Bounds on BeLiH⁶⁺ (isosceles triangle with apex angle 120°, R = 1 bohr) carried over from other molecules

Two electrons move in the continuum around fixed nuclei: Be and Li are each a distance R from H, at an angle of 120°, where R = 1. In atomic units Ĥ = h₁ + h₂ + 1/r₁₂, with h = −∇²/2 − 4/r_Be − 1/r_H − 3/r_Li. Energies omit the nuclear repulsion, 3/1 + 4/1 + 12/1.732 ≈ 13.928. The point group is Cs, with Be at (0.76, 0, 0), H at (−0.14, −0.43, 0) and Li at (−0.97, 0.14, 0). How well do certified results for other charges and sizes bound the energy E of its lowest singlet and triplet, with no new integral?

Bounds are rounded outwards (lower ones down, upper ones up), with L/κ and its weighted sum rounded down and the cost of missing charge up. Percentages come from the printed numbers.

Let another molecule have the certified lower bound L, and fit on some of these centres when enlarged κ times. Scaling gives κT − ΣZ/r + 1/r₁₂ ≥ L/κ with its charges Z, where T is the kinetic energy. From a library of solved molecules of comparable charge and size, a linear program picks some, with weights w that use no more repulsion than Ĥ has (Σw ≤ 1), and leave a share t = 1 − Σwκ ≥ 0 of T. If charges totalling z are missing once w is rounded down, they and tT are bounded like a hydrogenic atom, which costs z²/t for singlets and 5z²/(8t) for triplets. Then E is at least Σ wL/κ less that cost. Each row names a molecule, its charges and the centres that it is put on, and κ is the first two centres' distance here over that in the molecule (rounded up if irrational).

singlets of diatomics | L | κ | Z at Be | Z at H | Z at Li | L/κ | w
Li₂⁴⁺ (3, 3) on Be, H | −13.512 | 1/1.25 = 0.8 | 3 | 3 | 0 | −16.890 | 0.333
Li₂⁴⁺ (3, 3) on Be, Li | −11.539 | 1.732051/2 ≈ 0.86603 | 3 | 0 | 3 | −13.325 | 0.233
C₂¹⁰⁺ (6, 6) on Be, Li | −44.857 | 1.732051/1.25 ≈ 1.38565 | 6 | 0 | 6 | −32.373 | 0.383
weighted sum |  | 0.99888894 | 3.996 | 0.999 | 2.997 | −21.1280 | 0.949

With z = 0.004 + 0.001 + 0.003 and t = 0.00111106, E ≥ −21.1280 − 0.0577 = −21.1857.

singlets of up to three centres | L | κ | Z at Be | Z at H | Z at Li | L/κ | w
Li₂He⁶⁺ (3, 2, 3) on Be, H, Li | −13.736 | 1/1.5 = 2/3 | 3 | 2 | 3 | −20.604 | 0.176
BeHe₂⁶⁺ (4, 2, 2) on Be, H, Li | −20.241 | 1/1 = 1 | 4 | 2 | 2 | −20.241 | 0.176
BeLiHe⁷⁺ (4, 2, 3) on Be, H, Li | −23.862 | 1/0.8 = 1.25 | 4 | 2 | 3 | −19.090 | 0.146
LiHe³⁺ (3, 2) on Be, Li | −8.896 | 1.732051/2.5 ≈ 0.69283 | 3 | 0 | 2 | −12.841 | 0.33
NC¹¹⁺ (7, 6) on Be, Li | −56.939 | 1.732051/1 ≈ 1.73206 | 7 | 0 | 6 | −32.874 | 0.169
weighted sum |  | 74788903/75000000 | 3.989 | 0.996 | 2.992 | −19.7691 | 0.997

With z = 0.011 + 0.004 + 0.008 and t = 211097/75000000, E ≥ −19.7691 − 0.1880 = −19.9571. From above, the library's best singlet trial function for this shape, that of BeHeH⁵⁺ (4, 1, 2) on Be, H, Li, with κ = 1, has T ≤ 13.454, 1/r₁₂ ≤ 2.157 and Σ1/r ≥ 7.287 at Be, 2.111 at H and 1.196 at Li, so E ≤ 13.454 + (2.157 − 4·7.287 − 2.111 − 3·1.196) ≤ −19.236.

triplets of diatomics | L | κ | Z at Be | Z at H | Z at Li | L/κ | w
LiHe³⁺ (3, 2) on H, Be | −9.062 | 1/1.5 = 2/3 | 2 | 3 | 0 | −13.593 | 0.333
Li₂⁴⁺ (3, 3) on Be, Li | −11.508 | 1.732051/2 ≈ 0.86603 | 3 | 0 | 3 | −13.289 | 0.078
BeLi⁵⁺ (4, 3) on Be, Li | −15.518 | 1.732051/2 ≈ 0.86603 | 4 | 0 | 3 | −17.919 | 0.097
BBe⁷⁺ (5, 4) on Be, Li | −25.865 | 1.732051/1.5 ≈ 1.15471 | 5 | 0 | 4 | −22.400 | 0.235
C₂¹⁰⁺ (6, 6) on Be, Li | −44.837 | 1.732051/1.25 ≈ 1.38565 | 6 | 0 | 6 | −32.359 | 0.254
weighted sum |  | 0.9968672 | 3.987 | 0.999 | 2.989 | −20.7844 | 0.997

With z = 0.013 + 0.001 + 0.011 and t = 0.0031328, E ≥ −20.7844 − 0.1247 = −20.9091.

triplets of up to three centres | L | κ | Z at Be | Z at H | Z at Li | L/κ | w
Li₂He⁶⁺ (3, 2, 3) on Be, H, Li | −13.717 | 1/1.5 = 2/3 | 3 | 2 | 3 | −20.576 | 0.151
Be₂Li⁹⁺ (4, 3, 4) on Be, H, Li | −29.495 | 1/0.8 = 1.25 | 4 | 3 | 4 | −23.596 | 0.136
BLiH⁷⁺ (5, 1, 3) on Be, H, Li | −24.786 | 1/0.8 = 1.25 | 5 | 1 | 3 | −19.829 | 0.287
LiHe³⁺ (3, 2) on Be, Li | −8.111 | 1.732051/2.5 ≈ 0.69283 | 3 | 0 | 2 | −11.708 | 0.352
NC¹¹⁺ (7, 6) on Be, Li | −54.574 | 1.732051/1 ≈ 1.73206 | 7 | 0 | 6 | −31.509 | 0.071
weighted sum |  | 149440363/150000000 | 3.985 | 0.997 | 2.988 | −18.3654 | 0.997

With z = 0.015 + 0.003 + 0.012 and t = 559637/150000000, E ≥ −18.3654 − 0.1508 = −18.5162. From above, the library's best triplet trial function for this shape, that of BLiH⁷⁺ (5, 1, 3) on Be, H, Li, with κ = 1.25, has T ≤ 17.209, 1/r₁₂ ≤ 0.831 and Σ1/r ≥ 5.860 at Be, 2.789 at H and 3.577 at Li, so E ≤ 17.209/1.25² + (0.831 − 4·5.860 − 2.789 − 3·3.577)/1.25 ≤ −17.889.

Solving this system directly shows the losses. In brackets is each bound's distance from the direct upper bound, relative to the ionization energy (the ion's ground energy, from a separate trial function, less this level's upper bound: −10.773 + 19.263 = 8.490 for ¹A′, −10.773 + 18.078 = 7.305 for ³A′):

spin | direct enclosure | direct, without electron repulsion | carried lower bounds | carried upper bound
singlet | [−19.263606, −19.263467] | −21.564 (27%) | −21.1857 (23%), −19.9571 (8.2%) | −19.236 (0.32%)
triplet | [−18.0787845, −18.0786905] | −18.733 (9.0%) | −20.9091 (39%), −18.5162 (6.0%) | −17.889 (2.6%)

The carried bounds alone put the triplet at least 0.7198 above the singlet.